The saturation field of the Kondo lattice model on the chain

Spin-½ electrons move on an infinite one-dimensional lattice. Each site i also has a localized spin ½, labelled i′. The bonds are j–(j+1). Each site has two bonds.

  H = −Σ_bonds t T_ij + Σ_sites J_K S_i·S_i′,

with T_ij = Σ_σ (c†_iσ c_jσ + h.c.) and S_i the spin at i. Here t = 1 and J_K = 6. There is n = 1 electron per site. A field adds −ω times the total Sᶻ. What is the least ω = ω_c at which the state with all spins up is a ground state?

Bounds are rounded outwards (lower ones down, upper ones up), and Lanczos's values of Δ up; a tiny safety margin can shift even round values. Percentages come from the printed bounds.

A lower bound on ω_c. The polarized state cannot hop, and is an eigenstate of H with energy 1.5 per site. If one flipped spin changes H by Δ, a dilute gas of them wins for ω < −Δ. Apply 3 S⁻_i − 2 S⁻_i′, summed over the cells R with phase exp(ikR) at k = π. Lanczos's recursion from this state has the diagonal elements −75/13, −2051/1677, ≈−3.3098, ≈−3.9190, ≈−2.4431 and squared couplings 1161/169, ≈7.4496, 46698/22201, ≈3.5202. Numbers marked ≈ are rounded from exact fractions, which the later steps use. Two vectors give Δ ≤ −6.9655, and further ones −7.3650, −7.4408 and −7.4626.
A larger basis has every configuration, up to translation, that H reaches in a few steps from a flip within one site. With 26 of them, the lowest Δ is about −6.000 at k = 0, −6.091 at π/6, −6.350 at π/3, −6.721 at π/2, −7.101 at 2π/3, −7.377 at 5π/6 and −7.477 at π. At k = π the proved bounds are:
steps | configurations | ω_c is at least
1 | 4 | 7.1231
2 | 6 | 7.3722
3 | 8 | 7.4416
4 | 10 | 7.4642
6 | 14 | 7.4750
9 | 20 | 7.4766
12 | 26 | 7.4767
The flip can also fall apart. A hole at k = π changes H by at most −3.5000, and a distant down electron at k = 0 by at most −3.5000, so ω_c ≥ 7, which is no better.

An upper bound. Spread the terms of one cell of H − ωSᶻ over equivalent places in a cluster operator h. The whole is then a positive sum of symmetric copies of h, so if all spins up is lowest in each, it is an exact ground state. The table has the least ω for which this was proved, with each type of term's total shared equally and with the shares optimized.
row | sites | bonds | equal weights | optimized | excess over 7.4767 | seconds
(a) | 0 1 | 1 | 8.001 | 8.001 | 7.0% | <0.1
(b) | 0 1 2 | 2 | 8.041 | 7.773 | 4.0% | 0.1
(c) | 0 1 2 3 | 3 | 8.004 | 7.657 | 2.4% | 0.5

Row (a), with sites numbered from 1 as listed, has bonds 12. At ω = 8.01, take
  h = −T_12 + 6(S_1·S_1′ + S_2·S_2′)/2 − 8.01(Sᶻ_1 + Sᶻ_2)/2 − 8.01(Sᶻ_1′ + Sᶻ_2′)/2.
All spins up has −6.51. With Sᶻ lower by ½, 1, 3/2, … the lowest levels exceed that by about 0.25, 0.005, 1.58, 1.77, 5.58, 8.02, 12.27, 16.02. So ω_c ≤ 8.01. The table's 8.001 has a separate certificate, not shown, with less rounded coefficients.

Row (b) has bonds 12 23. At ω = 7.78, take
  h = −(T_12 + T_23)/2 + 1.773(S_1·S_1′ + S_3·S_3′)/2 + 4.227 S_2·S_2′ − 2.892(Sᶻ_1 + Sᶻ_3)/2 − 4.888 Sᶻ_2 − 2.302(Sᶻ_1′ + Sᶻ_3′)/2 − 5.478 Sᶻ_2′.
All spins up has −6.28. The levels exceed that by about 0.11, 0.003, 0.38, 0.42, 1.29, 1.41, 2.62, 3.64, 4.96, 6.04, 11.88, 15.56. So ω_c ≤ 7.78. The table's 7.773 has a separate certificate.

Row (c) has bonds 12 23 34. At ω = 7.66, take
  h = −0.5(T_12 + T_34)/2 − 0.5 T_23 + 0.554(S_1·S_1′ + S_4·S_4′)/2 + 5.446(S_2·S_2′ + S_3·S_3′)/2 − 1.138(Sᶻ_1 + Sᶻ_4)/2 − 6.522(Sᶻ_2 + Sᶻ_3)/2 − 0.709(Sᶻ_1′ + Sᶻ_4′)/2 − 6.951(Sᶻ_2′ + Sᶻ_3′)/2.
All spins up has −6.16. The levels exceed that by about 0.06, 0.001, 0.13, 0.14, 0.40, 0.41, 0.77, 1.06, 1.53, 1.95, 2.63, 3.03, 6.57, 8.91, 12.48, 15.32. So ω_c ≤ 7.66. The table's 7.657 has a separate certificate.

Row (c) is best, and equal weights reach only 8.001. Result: 7.4767 ≤ ω_c ≤ 7.657. So no larger complex can lie more than 0.1803 per flip below the best of the trial states. The upper bound comes from the separate certificate for row (c).